Ising triangular-lattice fragment of five spins with a mode that stretches two bonds

With Pauli matrices X, Y, Z, and no cut-off on the quanta, whose energy is the unit,
H = h + a†a + gV(a + a†), g = 1,
h = 0.5(X₁ + X₂ + X₃ + X₄ + X₅) + Z₁Z₂ + Z₂Z₃ + Z₂Z₄ + Z₂Z₅ + Z₃Z₄ + Z₄Z₅,
V = Z₁Z₂ + Z₃Z₄.
Enclose the lowest energy E.

Bounds are rounded outwards (lower ones down, upper ones up). Gaps come from the printed numbers.

h has the lowest level −4.485. With |A|² = A†A, dropping |a + gV|² leaves h − V² ≥ −8.221, where
V² = 2 + 2Z₁Z₂Z₃Z₄.
The bound ignores the commutators
C = [h, V] = −i(Y₁Z₂ + Z₁Y₂ + Y₃Z₄ + Z₃Y₄),
D = [V, C] = −2(X₁ + X₂ + X₃ + X₄),
C†C = 4 + 2(X₁X₂ + X₃X₄) + 2(Y₁Z₂Y₃Z₄ + Y₁Z₂Z₃Y₄ + Z₁Y₂Y₃Z₄ + Z₁Y₂Z₃Y₄).

Eigenstates have ⟨[H, Va]⟩ = ⟨(C − V)a − gV²⟩ = 0. Adding cg times this and its adjoint turns the square into |a + g(1 − c)V − gcC|², and leaves h − g²[(1 + c²)V² − c(1 − c)D + c²C†C]. Its lowest level, a lower bound on E for any c, is at least −8.199 at c = 0.02, −8.191 at 0.03, −8.184 at 0.05, −8.206 at 0.1 and −8.285 at 0.15 (near the best of eleven values tried, 20 ms in all). For c = 0.05 the operator is
h − 1.0025V² + 0.0475D − 0.0025C†C = −2.015 + 0.405(X₁ + X₂ + X₃ + X₄) + 0.5X₅ − 0.005(X₁X₂ + X₃X₄) + Z₁Z₂ + Z₂Z₃ + Z₂Z₄ + Z₂Z₅ + Z₃Z₄ + Z₄Z₅ − 0.005(Y₁Z₂Y₃Z₄ + Y₁Z₂Z₃Y₄ + Z₁Y₂Y₃Z₄ + Z₁Y₂Z₃Y₄) − 2.005Z₁Z₂Z₃Z₄.

The adiabatic bound works with the coordinate q = (a + a†)/2 instead. The zero-point energy of an oscillator of frequency κ gives a†a ≥ (1 − κ²)q² − (1 − κ)/2, and what is left can be minimized at each q. The lowest level of h + 2qV is concave in q, so it lies above its chords, and its slope is at most 4 in size. At q = −2.4, −2, …, 2.4 it is at least −10.213, −8.638, −7.08, −5.561, −4.188, −3.596, −4.485, −5.911, −7.439, −8.999, −10.574, −12.157, −13.745. With κ = 0.05 the worst piece is −4.242 − 3.9575q + 0.9975q² − 0.475, at q ≈ 1.984, so E ≥ −8.643. A finer and wider grid gives −8.642 at κ = 0.05, and a coherent state at q = 2 gives E ≤ −8.156.

Ritz gives −5.855 with 1 quantum, −6.678 with 2, −7.563 with 4, −8.103 with 8 and −8.1606593 with 16. From below, E ≥ x if every 32×32 pivot Fₙ = h + n − x − (n + 1)g²VFₙ₊₁⁻¹V is positive, where a completed square shows Fₙ ≥ n/2 for large n. With that and Ritz at 36 quanta, E is in [−8.1606689, −8.1606688] (0.1 s). Relative to the shift from h's level (≈ 3.68) the gaps are 1.6% (square), 0.63% (commutator) and 13% (adiabatic).

uncertified means | h | V² | D | C†C
lowest level at c = 0 | −4.32 | 3.90 | 1.37 | 4.32
at c = 0.05 | −4.28 | 3.94 | 1.06 | 4.27
Ritz state, with ⟨a†a⟩ ≈ 3.9 | −4.24 | 3.96 | 0.82 | 4.33

As g varies, with the lower bounds on the left:
g | square | commutator (c) | adiabatic (κ) | E | coherent state
0.25 | −4.697 | −4.684 (0.15) | −4.972 (0.55) | [−4.672, −4.671] | −4.662
0.5 | −5.364 | −5.329 (0.1) | −5.725 (0.25) | [−5.303, −5.302] | −5.290
0.75 | −6.532 | −6.494 (0.1) | −6.928 (0.1) | [−6.463, −6.462] | −6.455
1 | −8.221 | −8.184 (0.05) | −8.642 (0.05) | [−8.161, −8.160] | −8.156
1.5 | −13.151 | −13.126 (0.03) | −13.608 (0.05) | [−13.112, −13.111] | −13.110
2 | −20.117 | −20.100 (0.02) | −20.591 (0) | [−20.091, −20.090] | −20.090